Testing the harmonic approximation for a sextic potential in three dimensions

(a) A particle in three dimensions has H = −∇² + V with V = r⁶/4 + r⁴/4 + 2r² (ħ²/2m = 1). E₀ is its lowest energy. Let C be the estimate of E₀ from the harmonic approximation at the minimum of V. Prove or refute the claim E₀ ≥ C.
(b) As in (a), with V = 2r⁶ + r⁴/4 + 2r².
(c) As in (a), with V = 9r⁶ + r⁴/4 + 2r².

Bounds are rounded outwards (lower ones down, upper ones up), and in the proof C is rounded towards E₀. Gaps and percentages come from the rounded numbers as printed.

(a) The ground state has no node, so work among radial states. Here ∇²ψ = ψ″ + 2ψ′/r, with weight r².

V is least at r = 0, where V ≈ 2r², a 3-dimensional oscillator. So C = 3√2 < 4.243.

For real W(r), integrating ‖ψ′ + Wψ‖² by parts gives H = A†A + U, with A = d/dr + W and U = V + div W − W², where div W = W′ + 2W/r (it is enough to treat ψ that vanish near r = 0). As A†A ≥ 0, E₀ ≥ inf U, and a number lies under U if the difference can be written with no negative term. With W = ar, U = r⁶/4 + r⁴/4 + (2 − a²)r² + 3a, and inf U is largest near a = 1.73. For W = 5r/3,
  div W = 5 and W² = 25r²/9
  U = r⁶/4 + r⁴/4 − 7r²/9 + 5
  U − 37/8 = r⁶/4 + r⁴/4 − 7r²/9 + 3/8 = (r² − 3/4)²(r²/4 + 5/8) + 11r²/576 + 3/128 ≥ 0
so E₀ ≥ 37/8 = 4.625. That exceeds C, so the claim is true here.

Upper bound. The mean energy of any trial state is at least E₀. The state ψ = e^(−ar²/2) has ⟨rⁿ⁺²⟩/⟨rⁿ⟩ = (n + 3)/(2a), and kinetic energy 3a/2. So ⟨H⟩ = 3a/2 + 105/(32a³) + 15/(16a²) + 3/a, which has a minimum near a = 2.04, and a = 2 gives E₀ ≤ 3 + 105/256 + 15/64 + 3/2 = 1317/256 < 5.145.

A more flexible state does better. Take ψ = (1 + r²/2)φ with φ = e^(−21r²/16), so that ψ′/φ = −21r³/16 − 13r/8. Averaging over the normalized φ², ⟨rⁿ⁺²⟩/⟨rⁿ⟩ = 4(n + 3)/21, so ⟨r²⟩ = 4/7, ⟨r⁴⟩ = 80/147, ⟨r⁶⟩ = 320/441, ⟨r⁸⟩ = 1280/1029 and ⟨r¹⁰⟩ = 56320/21609. Then
  norm = ⟨r⁴/4 + r² + 1⟩ = 20/147 + 4/7 + 1 = 251/147
  kinetic = ⟨441r⁶/256 + 273r⁴/64 + 169r²/64⟩ = 5/4 + 65/28 + 169/112 = 569/112
  potential = ⟨r¹⁰/16 + 5r⁸/16 + r⁶ + 9r⁴/4 + 2r²⟩ = 3520/21609 + 400/1029 + 320/441 + 60/49 + 8/7 = 26252/7203
and E₀ ≤ (569/112 + 26252/7203)/(251/147) < 5.110.

So 4.625 ≤ E₀ ≤ 5.110, a gap of 9.5% of the zero-point energy. Numerically (uncertified) E₀ ≈ 5.1002. On the same scale the lower bound misses it by 9.3%, and the upper bounds 5.145 and 5.110 by 0.88% and 0.19%. C ≈ 4.2426 lies below the numerical E₀ by 17% of that scale.

(b) V is least at r = 0, where V ≈ 2r², a 3-dimensional oscillator. So C = 3√2 < 4.25.

With W = ar, U = 2r⁶ + r⁴/4 + (2 − a²)r² + 3a, and inf U is largest near a = 2.24. For W = 2r,
  div W = 6 and W² = 4r²
  U = 2r⁶ + r⁴/4 − 2r² + 6
  U − 21/4 = 2r⁶ + r⁴/4 − 2r² + 3/4 = (r² − 1/2)²(2r² + 2) + (1/4)(r² − 1)² ≥ 0
so E₀ ≥ 21/4 = 5.25. That exceeds C, so the claim is true here.

Upper bound. The state ψ = e^(−ar²/2) has ⟨rⁿ⁺²⟩/⟨rⁿ⟩ = (n + 3)/(2a), and kinetic energy 3a/2. So ⟨H⟩ = 3a/2 + 105/(4a³) + 15/(16a²) + 3/a, which has a minimum near a = 2.93, and a = 3 gives E₀ ≤ 9/2 + 35/36 + 5/48 + 1 = 947/144 < 6.58.

A more flexible state does better. Take ψ = (1 + r²)φ with φ = e^(−2r²), so that ψ′/φ = −4r³ − 2r. Averaging over the normalized φ², ⟨rⁿ⁺²⟩/⟨rⁿ⟩ = (n + 3)/8, so ⟨r²⟩ = 3/8, ⟨r⁴⟩ = 15/64, ⟨r⁶⟩ = 105/512, ⟨r⁸⟩ = 945/4096 and ⟨r¹⁰⟩ = 10395/32768. Then
  norm = ⟨r⁴ + 2r² + 1⟩ = 15/64 + 3/4 + 1 = 127/64
  kinetic = ⟨16r⁶ + 16r⁴ + 4r²⟩ = 105/32 + 15/4 + 3/2 = 273/32
  potential = ⟨2r¹⁰ + 17r⁸/4 + 9r⁶/2 + 17r⁴/4 + 2r²⟩ = 10395/16384 + 16065/16384 + 945/1024 + 255/256 + 3/4 = 17547/4096
and E₀ ≤ (273/32 + 17547/4096)/(127/64) = 52491/8128 < 6.46.

So 5.25 ≤ E₀ ≤ 6.46, a gap of 19% of the zero-point energy. Numerically (uncertified) E₀ ≈ 6.427. On the same scale the lower bound misses it by 18%, and the upper bounds 6.58 and 6.46 by 2.4% and 0.51%. C ≈ 4.243 lies below the numerical E₀ by 34% of that scale.

(c) V is least at r = 0, where V ≈ 2r², a 3-dimensional oscillator. So C = 3√2 < 4.25.

With W = ar, U = 9r⁶ + r⁴/4 + (2 − a²)r² + 3a, and inf U is largest near a = 3.00. For W = 3r,
  div W = 9 and W² = 9r²
  U = 9r⁶ + r⁴/4 − 7r² + 9
  U − 20/3 = 9r⁶ + r⁴/4 − 7r² + 7/3 = (r² − 1/2)²(9r² + 37/4) + 1/48 ≥ 0
so E₀ ≥ 20/3 > 6.66. That exceeds C, so the claim is true here.

Upper bound. The state ψ = e^(−ar²/2) has ⟨rⁿ⁺²⟩/⟨rⁿ⟩ = (n + 3)/(2a), and kinetic energy 3a/2. So ⟨H⟩ = 3a/2 + 945/(8a³) + 15/(16a²) + 3/a, which has a minimum near a = 4.07, and a = 4 gives E₀ ≤ 6 + 945/512 + 15/256 + 3/4 = 4431/512 < 8.66.

A more flexible state does better. Take ψ = (1 + 2r²)φ with φ = e^(−3r²), so that ψ′/φ = −12r³ − 2r. Averaging over the normalized φ², ⟨rⁿ⁺²⟩/⟨rⁿ⟩ = (n + 3)/12, so ⟨r²⟩ = 1/4, ⟨r⁴⟩ = 5/48, ⟨r⁶⟩ = 35/576, ⟨r⁸⟩ = 35/768 and ⟨r¹⁰⟩ = 385/9216. Then
  norm = ⟨4r⁴ + 4r² + 1⟩ = 5/12 + 1 + 1 = 29/12
  kinetic = ⟨144r⁶ + 48r⁴ + 4r²⟩ = 35/4 + 5 + 1 = 59/4
  potential = ⟨36r¹⁰ + 37r⁸ + 18r⁶ + 33r⁴/4 + 2r²⟩ = 385/256 + 1295/768 + 35/32 + 55/64 + 1/2 = 2167/384
and E₀ ≤ (59/4 + 2167/384)/(29/12) = 7831/928 < 8.44.

So 6.66 ≤ E₀ ≤ 8.44, a gap of 21% of the zero-point energy. Numerically (uncertified) E₀ ≈ 8.385. On the same scale the lower bound misses it by 21%, and the upper bounds 8.66 and 8.44 by 3.3% and 0.66%. C ≈ 4.243 lies below the numerical E₀ by 49% of that scale.